A donor in a parabolic well and a perpendicular magnetic field

The confinement has ω_z = 2, and B = 0.5 lies along z. In effective atomic units and without spin, H = ½(p + A)² + 2z² − 1/r, with A = (−0.25y, 0.25x, 0). Enclose E, the lowest level with L_z = m = 0 and odd parity under z → −z, in the 3D continuum.

Bounds, including intermediate ones, are rounded outwards (lower ones down, upper ones up). Gaps and percentages come from the printed numbers.

In this sector H = H₀ − 1/r with H₀ = ½p² + 0.03125ρ² + 2z², where ρ² = x² + y². Its transverse frequency is 0.25. Its spectrum in the sector starts at E₀ = 0.25 + 1.5·2 = 3.25.

Dropping the harmonic terms leaves the Coulomb level n = 2, so E ≥ −1/8. By the diamagnetic inequality in the half-space z > 0, 0.125(p + A)² − 1/r ≥ −0.125/0.25. The rest of H is at least 2.7855, so E ≥ 2.2855. Giving 0.125p² to the attraction puts its level n = 2 at −0.125/0.25. Then H₀ − 0.125p² starts at 3.25·√0.75 ≥ 2.8145. Together, E ≥ 2.3145. From above, the trial function r e^(−λr) with nℓ = 2p has ⟨H⟩ = 0.5λ² − 0.5λ + 9.09375/λ², and λ = 2.2 gives E ≤ 3.1989.

To prove E ≥ ε, show that H − ε has no negative eigenvalue. For a share t of the kinetic energy, write H − ε = [t(p² + λ²)/2 − 1/r] + W. The bracket is diagonal in the Sturmians, which are Coulomb functions with the common exponent λ and ⟨1/r⟩ = 1. Its entries are tλn − 1, with n = radial nodes + ℓ + 1, so only the first few are negative. If W ≥ 0, then W ≥ WP(PWP)⁻¹PW for any projector P (Aronszajn), and with P on a few Sturmians that leaves a finite matrix. For one function φ, with w = ⟨s, Wφ⟩ on each Sturmian s, the determinant changes sign, so that one negative eigenvalue is lifted, if ⟨φ, Wφ⟩ + Σw²/(tλn − 1) < 0. Sturmians left out of a table have w = 0.

Take t = 0.17, λ = 2.5 and ε = 2.42. Then H₀ − 0.085p² starts at 3.25·√0.83 ≥ 2.9608. That is at least ε + tλ²/2 = 2.95125, so W ≥ 0. For the single Sturmian φ with nℓ = 2p,
  Wφ = [4.15/r − 5.545 + 0.03125ρ² + 2z²]φ.
The table has each operator's element between s and φ at λ = 1. By scaling, w is their sum with the weights −5.545/2.5 = −2.218, 0.03125/2.5³ = 0.002 and 2/2.5³ = 0.128, plus 4.15 for s = φ.
s (nℓ) | overlap | ρ² | z² | w | tλn − 1 | w²/(tλn − 1)
2p | 2 | 6 | 9 | 0.8780 | −0.15 | −5.139
3p | −1 | −9 | −27/2 | 0.4720 | 0.275 | 0.8101
4p | 0 | 9√10/5 | 27√10/10 | 1.104 | 0.7 | 1.741
4f | 0 | −12√10/5 | 12√10/5 | 0.9563 | 0.7 | 1.306
5p | 0 | −3√5/5 | −9√5/10 | −0.2603 | 1.125 | 0.06023
5f | 0 | 6√5/5 | −6√5/5 | −0.3381 | 1.125 | 0.1016
The last column and ⟨φ, Wφ⟩ = 0.8780 add up to −0.24 < 0. That lifts the bracket's only negative entry, so E ≥ 2.42.

Now P takes all Sturmians with n ≤ N. The upper bound is Rayleigh–Ritz's in the same shells, with its own λ, and both are checked in interval arithmetic.
N | functions | λ | t | lower | upper | gap/binding | seconds, given λ
2 | 1 | 2.5 | 0.17 | 2.42 | 3.20 | 1.1 | 0.008
3 | 2 | 3.5 | 0.103 | 2.447 | 2.99 | 0.76 | 0.009
4 | 4 | 2.7 | 0.142 | 2.492 | 2.68 | 0.26 | 0.01
6 | 9 | 3 | 0.118 | 2.521 | 2.573 | 0.073 | 0.01
8 | 16 | 3 | 0.1166 | 2.5293 | 2.5449 | 0.022 | 0.01
11 | 30 | 3 | 0.1158 | 2.53470 | 2.5376 | 0.0041 | 0.02
15 | 56 | 4 | 0.074 | 2.535422 | 2.53561 | 2.6e-4 | 0.01
21 | 110 | 4 | 0.07399 | 2.5354688 | 2.5354730 | 5.9e-6 | 0.07
29 | 210 | 6 | 0.03638 | 2.535471142 | 2.535471235 | 1.3e-7 | 0.2
The binding energy obeys 0.714528765 ≤ E₀ − E ≤ 0.714528858, and relative gaps use its lower end. The earlier lower bounds fall short of the best upper one by 372% (free atom), 35% (diamagnetic inequality), 31% (shared kinetic energy) and 16% (one-function projection). For a host like ZnSe (mass 0.16, permittivity 9) the energy unit is 53.8 meV, so this level lies about 38.4 meV below E₀ at 37.1 T.

Keeping only the lowest angular momenta, at N = 15 and the same λ, with t searched afresh:
max ℓ | its weight in ψ at N = 29 (uncertified) | lower | upper
1 | 0.7867 | 2.457 | 2.92
3 | 0.1721 | 2.516 | 2.633
5 | 0.0333 | 2.5301 | 2.563
7 | 0.0064 | 2.5339 | 2.5432
9 | 0.0012 | 2.53509 | 2.5376

The best Ritz function's moments (uncertified), with the first trial's in brackets, are ⟨1/r⟩ ≈ 0.818 (1.10), ⟨ρ²⟩ ≈ 1.84 (0.620) and ⟨z²⟩ ≈ 0.707 (0.930).

Varying B:
B | E₀ | binding at least | at most
0.175 | 3.0875 | 0.60857 | 0.60858
0.35 | 3.175 | 0.67063 | 0.67065
0.5 | 3.25 | 0.71452 | 0.71453
0.7 | 3.35 | 0.76355 | 0.76356

The sector's lowest level of H + gρ² is concave in g, and its slope is the mean ⟨ρ²⟩. So the chords between lower bounds at ±g and E ≤ 2.535471235 enclose that mean.
g | lower at g | lower at −g | mean ≥ | ≤
0.009 | 2.551608398 | 2.518371264 | 1.79 | 1.90
0.0009 | 2.537124562 | 2.533808114 | 1.837 | 1.848
0.00009 | 2.535636924 | 2.535305241 | 1.8409 | 1.8444
The magnetic moment is −dE/dB = −0.125⟨ρ²⟩, so it lies between −0.23055 and −0.23011.